Certified correlations of the spin-(1, ½) XXZ comb

Each cell n ∈ ℤ has spins aₙ and bₙ of lengths 1 and ½ (ħ = 1), and

H = Σₙ [aˣₙaˣₙ₊₁ + aʸₙaʸₙ₊₁ + 2 (aᶻₙaᶻₙ₊₁ + aᶻₙbᶻₙ) + aˣₙbˣₙ + aʸₙbʸₙ].

Bound the mean of O = aˣₙaˣₙ₊₁ + aʸₙaʸₙ₊₁, averaged over n, in every ground state, and then other correlations.

Bounds, including those on probabilities, are rounded outwards (lower ones down, upper ones up). Widths and probabilities come from the printed bounds.

The spectrum of O runs from about −1.414 to about 1.414. A matrix-product state of bond dimension χ = 32 has energy at most U = −3.2307 per cell. A ground state of H is a trial state for H + tΣₙO, so if that operator's energy is at least L(t), then t⟨O⟩ ≥ L(t) − U.

For t = 0.5, that operator is the sum of the translates of

K = 0.75 (aˣ₁aˣ₂ + aʸ₁aʸ₂) + 0.75 (aˣ₂aˣ₃ + aʸ₂aʸ₃) + 1.5 aᶻ₁aᶻ₂ + 0.5 aᶻ₂aᶻ₃ + 0.25 (aˣ₁bˣ₁ + aʸ₁bʸ₁) + 0.75 (aˣ₂bˣ₂ + aʸ₂bʸ₂) + 2 aᶻ₂bᶻ₂.

The lowest sectors of K begin at −3.312 for total Sᶻ = 0, −3.5183 for ±1 and −3.484 for ±2. So ⟨O⟩ ≥ (−3.519 + 3.2307)/0.5 ≥ −0.577.

For t = −1, take

K = 2 aᶻ₁aᶻ₂ + 0.5 (aˣ₁bˣ₁ + aʸ₁bʸ₁) + 0.5 (aˣ₂bˣ₂ + aʸ₂bʸ₂) + aᶻ₁bᶻ₁ + aᶻ₂bᶻ₂.

The sectors of K begin at −3.0993 for total Sᶻ = 0, −2.049 for ±1, 0.421 for ±2 and 3 for ±3. The lowest is a root of 4λ³ + 14λ² + 4λ − 3. So ⟨O⟩ ≤ (−3.100 + 3.2307)/(−1) ≤ −0.130.

Averaged over translations, any state's density matrix on the consecutive sites b₁, a₂, b₂, a₃, b₃, a₄, b₄ (written b₁…b₄) has equal marginals on its first and last five spins. Minimizing the energy over all such matrices, at round values of t picked with hindsight from the optimization below, gives:

t | L(t) | ⟨O⟩
−0.5 | −3.133 | ≤ −0.195
−0.2 | −3.1864 | ≤ −0.221
−0.1 | −3.2104 | ≤ −0.203
0.1 | −3.2682 | ≥ −0.375
0.2 | −3.3022 | ≥ −0.358
0.5 | −3.428 | ≥ −0.395

With t optimized for each side, and shown rounded, the interval closes as follows. Each row rests on separate certificates, which are not printed. Widths are fractions of the operator's spectral range.

best cluster tried of each length, by L(0) | L(0) | best t (lower, upper) | ⟨O⟩ | width | time
a₁b₁a₂ | −3.540 | 1.73, −0.953 | −1.246 to −0.132 | 39% | 0.09 s
a₁…b₂ | −3.540 | 1.73, −0.953 | −1.246 to −0.132 | 39% | 0.1 s
a₁…a₃ | −3.249 | 0.288, −0.32 | −0.438 to −0.201 | 8.4% | 0.3 s
b₁…a₄ | −3.243 | 0.249, −0.2679 | −0.385 to −0.209 | 6.2% | 0.7 s
b₁…b₄ | −3.2376 | 0.195, −0.207 | −0.358 to −0.221 | 4.8% | 2 s

Without any U, b₁…b₄ allows −1.216 to 1.216; with U = −2.99999 (χ = 1), −0.721 to 0.086; with U = −3.2224 (χ = 2), −0.392 to −0.189.

The same method bounds other means. The last two columns, from the density matrix that gives L(0) and from the trial state, are uncertified.

operator | spectral range | proved on b₁…b₄ | width | at L(0) | trial state
aˣₙaˣₙ₊₁ + aʸₙaʸₙ₊₁ | 2.828 | −0.358 to −0.221 | 4.8% | −0.289 | −0.266
aᶻₙaᶻₙ₊₁ | 2 | −0.930 to −0.854 | 3.8% | −0.895 | −0.906
aˣₙbˣₙ + aʸₙbʸₙ | 1.414 | −0.278 to −0.164 | 8.1% | −0.221 | −0.208
aᶻₙbᶻₙ | 1 | −0.479 to −0.454 | 2.5% | −0.468 | −0.472
(aᶻₙ)² | 1 | 0.915 to 0.959 | 4.4% | 0.939 | 0.946
bᶻₙaᶻₙ₊₁ | 1 | 0.420 to 0.464 | 4.4% | 0.444 | 0.450
bˣₙaˣₙ₊₁ + bʸₙaʸₙ₊₁ | 1.414 | 0.019 to 0.058 | 2.8% | 0.036 | 0.030
bᶻₙbᶻₙ₊₁ | 0.5 | −0.237 to −0.212 | 5.0% | −0.226 | −0.228
bˣₙbˣₙ₊₁ + bʸₙbʸₙ₊₁ | 1 | −0.063 to 0.023 | 8.6% | −0.019 | −0.010

These averages over n have consequences. The spin aₙ has z component 0 with mean probability 4.1 to 8.5%. The sign of ⟨bˣₙbˣₙ₊₁ + bʸₙbʸₙ₊₁⟩ stays open.